The 4fδ level of CB¹⁰⁺ at R = 0.8 bohr

An electron in ℝ³ has H = −½Δ − 6/r_A − 5/r_B in atomic units, with A and B fixed 0.8 apart. In ξ = (r_A+r_B)/0.8 and η = (r_B−r_A)/0.8, 4fδ has axial angular momentum m = 2, no node in ξ and one node in η. We enclose the 4fδ eigenvalue E.

Bounds are rounded outwards (lower ones down, upper ones up). Gaps and percentages come from the printed numbers, unless stated otherwise.

At R = 0 the level is the 4f state of charge 11, at −121/32. 3dδ and 4fδ never cross, so at large R they end at −2 (n = 3 on A) and −25/18 (n = 3 on B), 4fδ with parabolic numbers n₁ = 0, n₂ = 0. The united-atom series −121/32 estimates −3.781, without proof.

With E = −(25/8)p², 2r_Ar_B(H−E) splits into
X = −∂(ξ²−1)∂ + 4/(ξ²−1) + p²(ξ²−1) − 8.8ξ on ξ > 1 and Y = −∂(1−η²)∂ + 4/(1−η²) + p²(1−η²) − 0.8η on |η| < 1.
Let α be X's lowest eigenvalue, and β Y's second. Both grow with p, and they cancel at the p of 4fδ. So any p and λ with α ≥ λ ≥ −β prove E ≥ −(25/8)p², and the reverse inequalities prove the reverse.

For a lower bound take p = 1.1 and λ = −12.75, and put ν = 8.8/2p = 4 and x = 2.2(ξ−1). Expand in Laguerre functions, f = x e^(−x/2) Σ cₖLₖ⁽²⁾(x), whose squared norms go as the binomials C(k+2,2). X is the diagonal 4.4(k+3/2) − ν(ν−1) − 8.8, plus D†D with D = x d/dx + x/2 − 3, minus 4.4/(x+4.4). D†D is a sum of squares that link neighbouring k. The last term is −1 plus more squares, since f²x/(x+4.4) is the minimum of (f−d)² + xd²/4.4 over a second series d with coefficients dₖ. Dropping the squares that reach k ≥ 3 can only lower X + 12.75. It leaves a diagonal tail ≥ 10.7 and this form, exact in the proof and rounded here:
−2.45c₀² + 5.85c₁² + 38.1c₂² + (2c₀ + 3c₁)² + 3(c₁ + 4c₂)² + (c₀ − d₀)² + 3(c₁ − d₁)² + 6(c₂ − d₂)² + 0.6818(d₀ − d₁)² + 2.727(d₁ − d₂)².
Gaussian elimination, here and below on the exact form, gives the pivots 1.68 (d₀), 1.96 (c₀), 6.05 (d₁), 1.93 (c₁), 7.17 (d₂), 17.3 (c₂). Each negative one counts an eigenvalue under λ, and with no negative pivot, α ≥ −12.75.

On series Σ (2l+1)uₗPₗ⁽²⁾(η) of associated Legendre functions, Y − 12.75 has the form Σ C(l+2,4)[(2l+1)(l²+l−13.55)uₗ² + 0.8(l+3)(uₗ−uₗ₊₁)² + 1.21(l+3)(l+4)(uₗ−uₗ₊₂)²/(2l+3)]. Dropping the squares that reach l ≥ 7 leaves a tail ≥ 42.45 and this symmetric 5×5 band matrix:
l | diagonal | to l+1 | to l+2 | pivot
2 | −28.56 | −4 | −5.186 | −28.6
3 | 1.983 | −24 | −28.23 | 2.54
4 | 1076 | −84 | −92.4 | 864
5 | 6669 | −224 | – | 6220
6 | 26206 | – | – | 26185
With one negative pivot, β ≥ 12.75 and E ≥ −(25/8)(1.1)² ≥ −3.782.

For an upper bound keep every square, but set the coefficients with k ≥ 3 or l ≥ 7 to zero, which can only raise α and β. At p = 1.095, λ = −12.82 and ν = 880/219, X + 12.82 gives
−2.538c₀² + 5.525c₁² + 37.33c₂² + (2.018c₀ + 3c₁)² + 3(1.018c₁ + 4c₂)² + 6(0.01826c₂)² + (c₀ − d₀)² + 3(c₁ − d₁)² + 6(c₂ − d₂)² + 0.6849(d₀ − d₁)² + 2.740(d₁ − d₂)² + 6.849d₂²,
which is about −6.2 at (d₀, c₀, d₁, c₁, d₂, c₂) = (9, 17, −2, −6, 0, 1), so α < −12.82. Y − 12.82 gives Σ C(l+2,4)[(2l+1)(l²+l−13.62)uₗ² + 0.8(l+3)(uₗ−uₗ₊₁)² + 1.199025(l+3)(l+4)(uₗ−uₗ₊₂)²/(2l+3)]:
l | diagonal | to l+1 | to l+2 | pivot
2 | −28.96 | −4 | −5.139 | −29.0
3 | −0.7228 | −24 | −27.98 | −0.170
4 | 1066 | −84 | −91.56 | 4252
5 | 6875 | −224 | – | 8177
6 | 27149 | – | – | 27144
With 2 negative pivots, β < 12.82 and E < −3.746.

Keeping N Laguerre and L Legendre terms, and tuning p, gives these bounds on E. The spreads are the distances between the two bounds on α, and on β, at the true p.
N | L | α spread | β spread | lower | upper | gap/(−E) | time
0 | 0 | – | – | −4.88 | none | – | 6 ms
2 | 3 | 0.3 | 0.8 | −4.02 | −3.72 | 8.0% | 8 ms
3 | 5 | 1×10⁻⁶ | 0.0001 | −3.760242 | −3.760208 | 0.00090% | 7 ms
3 | 7 | 1×10⁻⁶ | 5×10⁻⁹ | −3.76020894 | −3.76020861 | 8.8×10⁻⁶% | 8 ms
The first row, with no squares, solves 6p + 4.4/p − 19.36/p² = −1.4. With long cuts but one whole group of squares omitted, the bound is −4.26 without D†D (13% too low), −3.99 without p²(1−η²) (6.1% too low), −3.97 without 0.8(1−η) (5.6% too low) and −3.90 without the differences of the dₖ (3.7% too low). The estimate −3.781 was 0.55% too low.

Uncertified, the eigenfunctions of X and Y for 4fδ have ⟨ξ⟩ = 3.399, ⟨ξ²⟩ = 12.89, ⟨η⟩ = −0.002 and ⟨η²⟩ = 0.338. So ⟨1/r_A⟩ = (5/2)(3.399 − 0.002)/(12.89 − 0.338) = 0.677, ⟨1/r_B⟩ = (5/2)(3.399 + 0.002)/(12.89 − 0.338) = 0.677. Their unrounded values give ⟨−½Δ⟩ = 3.69 and, by the virial theorem, dE/dR = 0.090.

Stretching CB¹⁰⁺ in 4fδ, cuts that reach a gap of 0.01% before rounding give:
R | p | N | L | E
0.4 | 0.55 | 3 | 4 | [−3.7797, −3.7795]
0.8 | 1.1 | 3 | 5 | [−3.7603, −3.7602]
1.2 | 1.6 | 3 | 5 | [−3.7046, −3.7042]
2 | 2.6 | 3 | 6 | [−3.4971, −3.4969]
3 | 3.8 | 3 | 7 | [−3.1709, −3.1706]
6 | 6.5 | 3 | 9 | [−2.3799, −2.3797]